Two unequal rooms joined by two doors

The hard box 0 < x < 23, 0 < y < 11 has a thin hard wall at x = 13, open for 1 < y < 4 and 5 < y < 8. Bound the lowest levels of the continuum −∇².

Bounds, including those on the lowest level's shift, are rounded outwards (lower ones down, upper ones up). Gaps, percentages and the shift come from the printed numbers.

Without the wall, the first levels are 650π²/64009 = 0.1002 and 1013π²/64009 = 0.1562. With the doors shut, the first is 290π²/20449 = 0.139967005. At energy E, the mode sin qy with q = mπ/11 has κ = √(q² − E), and with unit value at the wall and zero at both ends, its slope drops there by D = κ(coth 13κ + coth 10κ).

Weinstein's method lowers the levels by relaxing ψ = 0 on the wall to the single condition ∫gψ dy = 0. Take g = 1 on (0, 0.75), 5 on (0.75, 1), 10 on (4, 4.25), 5 on (4.25, 4.75), 12 on (4.75, 5), 11 on (8, 8.25) and 2 on (8.25, 11), so that G = ∫g sin qy dy = [1 + 4 cos(3q/4) − 5 cos(q) + 10 cos(4q) − 5 cos(17q/4) + 7 cos(19q/4) − 12 cos(5q) + 11 cos(8q) − 9 cos(33q/4) − 2 cos(11q)]/q. At E = 0.133:

m | κ | D | G | G²/D ≤
1 | 0.22679i | −1.348 | 12.110 | −108.7
2 | 0.43962 | 0.8794 | −1.325 | 2.0
3 | 0.7753 | 1.551 | 1.635 | 1.8
4 | 1.0826 | 2.165 | −8.454 | 33.1
5 | 1.3806 | 2.761 | 2.957 | 3.2
6 | 1.6743 | 3.349 | 9.923 | 29.5
7 | 1.9657 | 3.931 | 2.930 | 2.2
8 | 2.2555 | 4.511 | −3.860 | 3.4
9 | 2.5444 | 5.089 | −0.210 | 0.1
10 | 2.8326 | 5.665 | −0.165 | 0.1

The later terms add at most 23.3, for a total of at most −10. A negative total means that the constraint removes the one level below E, so λ₁ ≥ 0.133. From above, let ψ solve −∇²ψ = Eψ in each room. Across the doors it is piecewise linear, with 0 at the ends and 3 at 1.5, 4 at 2.5, 4 at 3.5, 5 at 5.5, 6 at 6.5 and 4 at 7.5. Its transform is F = [−6 sin(q) + 5 sin(3q/2) + sin(5q/2) + 8 sin(7q/2) − 8 sin(4q) − 10 sin(5q) + 9 sin(11q/2) + 3 sin(13q/2) + 6 sin(15q/2) − 8 sin(8q)]/q². At E = 0.135:

m | κ | D | F | F²D ≤
1 | 0.231156i | −1.8935 | 18.0993 | −620.2
2 | 0.43734 | 0.8748 | 2.382 | 5.0
3 | 0.7740 | 1.548 | −1.148 | 2.1
4 | 1.0817 | 2.163 | 9.242 | 184.8
5 | 1.380 | 2.760 | −1.034 | 3.0
6 | 1.6737 | 3.347 | −9.140 | 279.7
7 | 1.965 | 3.930 | −1.138 | 5.1
8 | 2.25506 | 4.5101 | 1.71076 | 13.2
9 | 2.544 | 5.088 | 0.186 | 0.2
10 | 2.8323 | 5.665 | −0.488 | 1.4

The later terms add at most 120.3, for a total of at most −5.4. This has the sign of ∫|∇ψ|² − Eψ², so λ₁ ≤ 0.135. With several functions of each kind the sums become matrices, whose negative eigenvalues count the levels. The first row below starts afresh, with a constant g on each piece of wall and a single hat function in each door, and later rows subdivide these, most finely near the wall's tips.

functions g, ψ | λ₁ | λ₂ | λ₃ | λ₄ | λ₁'s gap/shift | time
3, 2 | 0.1323 to 0.1364 | 0.1689 to 0.1737 | 0.289 to 0.302 | 0.3753 to 0.3809 | 72% | 0.2 s
11, 10 | 0.13394 to 0.13463 | 0.1706 to 0.1715 | 0.2941 to 0.2961 | 0.3783 to 0.3791 | 12% | 0.2 s
22, 22 | 0.13418 to 0.13436 | 0.1708 to 0.1711 | 0.2947 to 0.2953 | 0.3785 to 0.3788 | 3.2% | 0.4 s
47, 46 | 0.134258 to 0.134273 | 0.1709 to 0.1710 | 0.2950 to 0.2951 | 0.3786 to 0.3787 | 0.26% | 0.8 s

The shift of λ₁ from the shut room is 0.005694 to 0.005710, and the table divides by the first. That is 14% of what removing the wall would give, with 55% of it open.